One electron on the bare nuclei of C₂H₆O₂ (SMILES CC(O)O)

The 10 nuclei of C₂H₆O₂ are fixed by this idealized Z-matrix, in bohr and degrees:
C1
C2 C1 2.85
O3 C2 2.65 C1 111
O4 C2 2.65 C1 110 O3 −120
H5 C1 2.05 C2 111 O3 60
H6 C1 2.05 C2 111 O3 180
H7 C1 2.05 C2 111 O3 −60
H8 C2 2.05 C1 110 H5 180
H9 O3 1.85 C2 106 C1 −45
H10 O4 1.85 C2 105 C1 −170
One nonrelativistic electron in ℝ³ has H = −½Δ − Σ Zᵢ/rᵢ in atomic units. We enclose the deepest levels of this ion, C₂H₆O₂³³⁺.

Bounds are rounded outwards (lower ones down, upper ones up). Percentages come from the printed numbers.

Near a nucleus Z, the other 9 attract by Φ + U₁ + U₂ + …, where the multipole Uₗ has the angular mean square (Mₗrˡ)²/(2l+1), so M₁ is the field. Its 1s level should be near e = −Z²/2 − Φ. Distances are shown rounded, but all sums use them unrounded.
C1: Φ = 6/2.85 + 8/4.53 + 8/4.51 + 3×1/2.05 + 1/4.04 + 1/4.59 + 1/6.05 ≈ 7.739, so e ≈ −25.739. The fields, 0.74 from C2, 0.39 from O4, 0.39 from O3, 0.24 from H5 and 5 more, combine to M₁ = 1.26; M₂ = 0.270 and M₃ = 0.201.
C2: Φ = 6/2.85 + 2×8/2.65 + 3×1/4.06 + 1/2.05 + 1/3.63 + 1/3.60 ≈ 9.922, so e ≈ −27.922. The fields, 1.1 from O3, 1.1 from O4, 0.74 from C1, 0.24 from H8 and 5 more, combine to M₁ = 0.922; M₂ = 0.305 and M₃ = 0.364.
O3: Φ = 6/4.53 + 6/2.65 + 8/4.30 + 2×1/5.06 + 1/6.31 + 1/3.83 + 1/1.85 + 1/4.68 ≈ 7.017, so e ≈ −39.017. The fields, 0.85 from C2, 0.43 from O4, 0.29 from H9, 0.29 from C1 and 5 more, combine to M₁ = 1.59; M₂ = 0.373 and M₃ = 0.176.
O4: Φ = 6/4.51 + 6/2.65 + 8/4.30 + 2×1/5.03 + 1/6.29 + 1/3.84 + 1/4.83 + 1/1.85 ≈ 7.021, so e ≈ −39.021. The fields, 0.85 from C2, 0.43 from O3, 0.30 from C1, 0.29 from H10 and 5 more, combine to M₁ = 1.54; M₂ = 0.395 and M₃ = 0.175.

Cutting space into disjoint balls and their exterior, with Neumann conditions, lowers every level. For a nucleus alone in a ball of radius d, the slopes of hydrogen's regular s and p solutions at Zd give floors, in units of Z²: O (d = 1) has its first two levels above −0.501×64 and −0.159×64; C (d = 0.9) has its first two levels above −0.504×36 and −0.183×36; H (d = 0.5) has no level under −3.056. In C2's ball the others attract by at most Σ Z/(distance − 0.9) ≈ 6/1.95 + 2×8/1.75 + 3×1/3.16 + 1/1.15 + 1/2.73 + 1/2.70, which rounds up to 14.8. The exterior's potential is harmonic, so it is lowest on some ball's surface. For each ball, here are that attraction, the floors under its first two levels, and the floor under the potential on its surface.
ball | others | first | second | surface
C1 | 10.9 | −29.1 | −17.5 | −17.6
C2 | 14.8 | −33.0 | −21.4 | −21.5
O3, O4 | 10.3 | −42.4 | −20.5 | −18.3
H9 (the worst H) | 12.3 | −15.4 | – | −14.3
So at most 4 levels lie under ρ = −21.5, set by C2's surface, and the ground energy is at least −42.4, against −578 for the united atom.

With that count, Temple's lower bound lies about σ²/(−21.5 − e) under the energy of a trial function with variance σ². A plain 1s has σ² ≈ M₁²/Z² + 9M₂²/2Z⁴ + 45M₃²/Z⁶. The factor 1 + Σ Uₗ(1/(lZ²) + r/((l+1)Z)), over l ≤ L, cancels those multipoles and gains about 9M₁²/4Z⁴ + 15M₂²/2Z⁶ + 525M₃²/8Z⁸.
C1: σ² ≈ 1.26²/36 + 0.270²/288 + 0.201²/1037 ≈ 0.044, and with every remainder bounded it is at most 0.046, costing 0.046/4.24 = 0.011. Polarizing gains 0.0028 + 1.2×10⁻⁵ + 1.6×10⁻⁶, and leaves σ² ≤ 0.00058, 0.00014, 8.7×10⁻⁵ for L = 1, 2, 3.
C2: σ² ≈ 0.922²/36 + 0.305²/288 + 0.364²/1037 ≈ 0.024, and with every remainder bounded it is at most 0.025, costing 0.025/6.42 = 0.0039. Polarizing gains 0.0015 + 1.5×10⁻⁵ + 5.2×10⁻⁶, and leaves σ² ≤ 0.00048, 0.00020, 3.6×10⁻⁵ for L = 1, 2, 3.
O3: σ² ≈ 1.59²/64 + 0.373²/910 + 0.176²/5825 ≈ 0.040, and with every remainder bounded it is at most 0.040, costing 0.040/17.5 = 0.0023. Polarizing gains 0.0014 + 4.0×10⁻⁶ + 1.2×10⁻⁷, and leaves σ² ≤ 0.00023, 2.3×10⁻⁵, 1.6×10⁻⁵ for L = 1, 2, 3.
O4: σ² ≈ 1.54²/64 + 0.395²/910 + 0.175²/5825 ≈ 0.037, and with every remainder bounded it is at most 0.038, costing 0.038/17.5 = 0.0022. Polarizing gains 0.0013 + 4.5×10⁻⁶ + 1.2×10⁻⁷, and leaves σ² ≤ 0.00025, 2.1×10⁻⁵, 1.5×10⁻⁵ for L = 1, 2, 3.

Lehmann's method treats the 4 functions together: if (H−λ)(H−ρ) is negative on the span of m of them, m levels lie between λ and ρ. Terms between sites are bounded by Cauchy–Schwarz. This and Ritz's upper bounds take 0.4 s of interval arithmetic. The table has each level's enclosure without polarization, its widths before rounding as L grows, and the best enclosure.
level | near | L=0 | widths at L=1, 2, 3 | best | width/Φ
1 | O4 | [−39.0234, −39.0212] | 1×10⁻⁵, 1×10⁻⁶, 7×10⁻⁷ | [−39.0225312, −39.0225304] | 1×10⁻⁵%
2 | O3 | [−39.0194, −39.0170] | 1×10⁻⁵, 1×10⁻⁶, 8×10⁻⁷ | [−39.0185003, −39.0184995] | 1×10⁻⁵%
3 | C2 | [−27.9262, −27.9223] | 7×10⁻⁵, 3×10⁻⁵, 6×10⁻⁶ | [−27.923893, −27.923887] | 6×10⁻⁵%
4 | C1 | [−25.750, −25.738] | 0.0001, 3×10⁻⁵, 2×10⁻⁵ | [−25.74180, −25.74177] | 0.0004%

The O levels spread over at least 0.00403, from O4 up to O3. The C levels spread over at least 2.18, from C2 up to C1. To more digits C1's e is in [−25.7389738, −25.7389737], so level 4 lies between 0.00279 and 0.00283 below it. The balls' −42.4 was 8.7% too low.